A trapped particle with a non-parabolic dispersion

(a) A particle on the line has the energy K + 9x², with ħ = 1 and K = 9p⁶/2 − 18p⁴ − 36p, where p is its momentum. Enclose its lowest level, written 9E₀.
(b) As in (a), with K = 36p⁶ − 18p⁴ − 36p.
(c) As in (a), with K = 81p⁶ − 18p⁴ − 36p.

Bounds are rounded outwards (lower ones down, upper ones up). Gaps and percentages come from the rounded numbers as printed.

(a) In momentum space the trap acts as the kinetic energy and K as the potential. Renaming p as x and dividing by 9 gives H = −d²/dx² + V. Here V = x⁶/2 − 2x⁴ − 4x.

For real W(x), integrating ‖ψ′ + Wψ‖² by parts gives H = A†A + U, with A = d/dx + W and U = V + W′ − W². As A†A ≥ 0, E₀ ≥ inf U, and a number lies under U if the difference can be written with no negative term.

With W = ax³, U = (1/2 − a²)x⁶ − 2x⁴ + 3ax² − 4x, and inf U is largest near a = 0.168. For W = x³/6,
  W′ = x²/2 and W² = x⁶/36
  U = 17x⁶/36 − 2x⁴ + x²/2 − 4x
  U + 4249/384 = 17x⁶/36 − 2x⁴ + x²/2 − 4x + 4249/384 = (x − 7/4)²[(17/36)x²(x + 7/4)² + (257/288)(x + 7/4)² + 3817/10752] + (8471/7168)(x − 7/6)² ≥ 0
so E₀ ≥ −4249/384 > −11.07.

With W = bx³ + ax, U = (1/2 − b²)x⁶ − (2ab + 2)x⁴ + (3b − a²)x² − 4x + a, and inf U is largest near a = −1.67 and b = 0.707. For W = 7x³/10 − 13x/8,
  W′ = 21x²/10 − 13/8 and W² = 49x⁶/100 − 91x⁴/40 + 169x²/64
  U = x⁶/100 + 11x⁴/40 − 173x²/320 − 4x − 13/8
  U + 5474/729 = (x − 5/3)²[(1/100)x²(x + 5/3)² + (119/360)(x + 5/3)² + 6/5] + 161x²/8640 ≥ 0
so E₀ ≥ −5474/729 > −7.51.

Upper bound. The mean energy of any trial state is at least E₀. Take ψ = φ = e^(−2(x − 3/2)²), so that ψ′/φ = 6 − 4x. Averaging over the normalized φ², x is Gaussian with mean 3/2 and variance 1/8, so ⟨x⟩ = 3/2, ⟨x²⟩ = 19/8, ⟨x⁴⟩ = 435/64 and ⟨x⁶⟩ = 11517/512. Then
  kinetic = ⟨16x² − 48x + 36⟩ = 38 − 72 + 36 = 2
  potential = ⟨x⁶/2 − 2x⁴ − 4x⟩ = 11517/1024 − 435/32 − 6 = −8547/1024
and E₀ ≤ 2 − 8547/1024 = −6499/1024 < −6.34.

So −7.51 ≤ E₀ ≤ −6.34, a gap of 24% of the zero-point energy (4.83). Numerically (uncertified) E₀ ≈ −6.609. On the same scale the lower bounds −11.07 and −7.51 miss it by 92% and 19%, and the upper by 5.6%.

(b) Here V = 4x⁶ − 2x⁴ − 4x.

With W = ax³, U = (4 − a²)x⁶ − 2x⁴ + 3ax² − 4x, and inf U is largest near a = 1.94. For W = 5x³/3,
  W′ = 5x² and W² = 25x⁶/9
  U = 11x⁶/9 − 2x⁴ + 5x² − 4x
  U + 1 = 11x⁶/9 − 2x⁴ + 5x² − 4x + 1 = 4(x − 1/2)² + (11/9)x²(x² − 5/6)² + x⁴/27 + 49x²/324 ≥ 0
so E₀ ≥ −1.

With W = bx² + a, U = 4x⁶ − (b² + 2)x⁴ − 2abx² + (2b − 4)x − a², and inf U is largest near a = −0.562 and b = 2.00. For W = 2x² − 3/5,
  W′ = 4x and W² = 4x⁴ − 12x²/5 + 9/25
  U = 4x⁶ − 6x⁴ + 12x²/5 − 9/25
  U + 9/25 = 4x⁶ − 6x⁴ + 12x²/5 = 4x²(x² − 3/4)² + 3x²/20 ≥ 0
so E₀ ≥ −9/25 = −0.36.

With W = kx³ + bx + a, U = (4 − k²)x⁶ − (2bk + 2)x⁴ − 2akx³ + (3k − b²)x² − (2ab + 4)x + b − a², and inf U is largest near a = −0.700, b = 1.05 and k = 1.42. For W = 13x³/10 + 11x/10 − 4/5,
  W′ = 39x²/10 + 11/10 and W² = 169x⁶/100 + 143x⁴/50 − 52x³/25 + 121x²/100 − 44x/25 + 16/25
  U = 231x⁶/100 − 243x⁴/50 + 52x³/25 + 269x²/100 − 56x/25 + 23/50
  U − 1/250 = (x − 1/2)²[(231/100)(x² + x/2 − 5/6)² + (29/200)(x + 30/29)² + 127/3480] + (49/960)(x − 13/35)² ≥ 0
so E₀ ≥ 1/250 = 0.004.

Upper bound. Take ψ = φ = e^(−2(x − 1/2)²), so that ψ′/φ = 2 − 4x. Averaging over the normalized φ², x is Gaussian with mean 1/2 and variance 1/8, so ⟨x⟩ = 1/2, ⟨x²⟩ = 3/8, ⟨x⁴⟩ = 19/64 and ⟨x⁶⟩ = 173/512. Then
  kinetic = ⟨16x² − 16x + 4⟩ = 6 − 8 + 4 = 2
  potential = ⟨4x⁶ − 2x⁴ − 4x⟩ = 173/128 − 19/32 − 2 = −159/128
and E₀ ≤ 2 − 159/128 = 97/128 < 0.76.

So 0.004 ≤ E₀ ≤ 0.76, a gap of 22% of the zero-point energy (3.41). Numerically (uncertified) E₀ ≈ 0.434. On the same scale the lower bounds −1.00, −0.36 and 0.004 miss it by 42%, 23% and 13%, and the upper by 9.6%.

(c) Here V = 9x⁶ − 2x⁴ − 4x.

With W = ax², U = 9x⁶ − (a² + 2)x⁴ + (2a − 4)x, and inf U is largest near a = 2.00. For W = 2x²,
  W′ = 4x and W² = 4x⁴
  U = 9x⁶ − 6x⁴
  U + 32/81 = 9x⁶ − 6x⁴ + 32/81 = (x² − 4/9)²(9x² + 2) ≥ 0
so E₀ ≥ −32/81 > −0.40.

With W = bx³ + ax, U = (9 − b²)x⁶ − (2ab + 2)x⁴ + (3b − a²)x² − 4x + a, and inf U is largest near a = 0.810 and b = 2.54. For W = 5x³/2 + 3x/4,
  W′ = 15x²/2 + 3/4 and W² = 25x⁶/4 + 15x⁴/4 + 9x²/16
  U = 11x⁶/4 − 23x⁴/4 + 111x²/16 − 4x + 3/4
  U = (x − 1/3)²[(x − 1)²[(11/4)(x + 4/3)² + 7/36] + 2(x − 4/27)² + 5/5832] + (1/16)(x − 130/81)² + 1009/52488 ≥ 0
so E₀ ≥ 0.

Upper bound. Take ψ = φ = e^(−2(x − 1/4)²), so that ψ′/φ = 1 − 4x. Averaging over the normalized φ², x is Gaussian with mean 1/4 and variance 1/8, so ⟨x⟩ = 1/4, ⟨x²⟩ = 3/16, ⟨x⁴⟩ = 25/256 and ⟨x⁶⟩ = 331/4096. Then
  kinetic = ⟨16x² − 8x + 1⟩ = 3 − 2 + 1 = 2
  potential = ⟨9x⁶ − 2x⁴ − 4x⟩ = 2979/4096 − 25/128 − 1 = −1917/4096
and E₀ ≤ 2 − 1917/4096 = 6275/4096 < 1.54.

So 0.00 ≤ E₀ ≤ 1.54, a gap of 44% of the zero-point energy (3.53). Numerically (uncertified) E₀ ≈ 1.250. On the same scale the lower bounds −0.40 and 0.00 miss it by 47% and 35%, and the upper by 8.2%.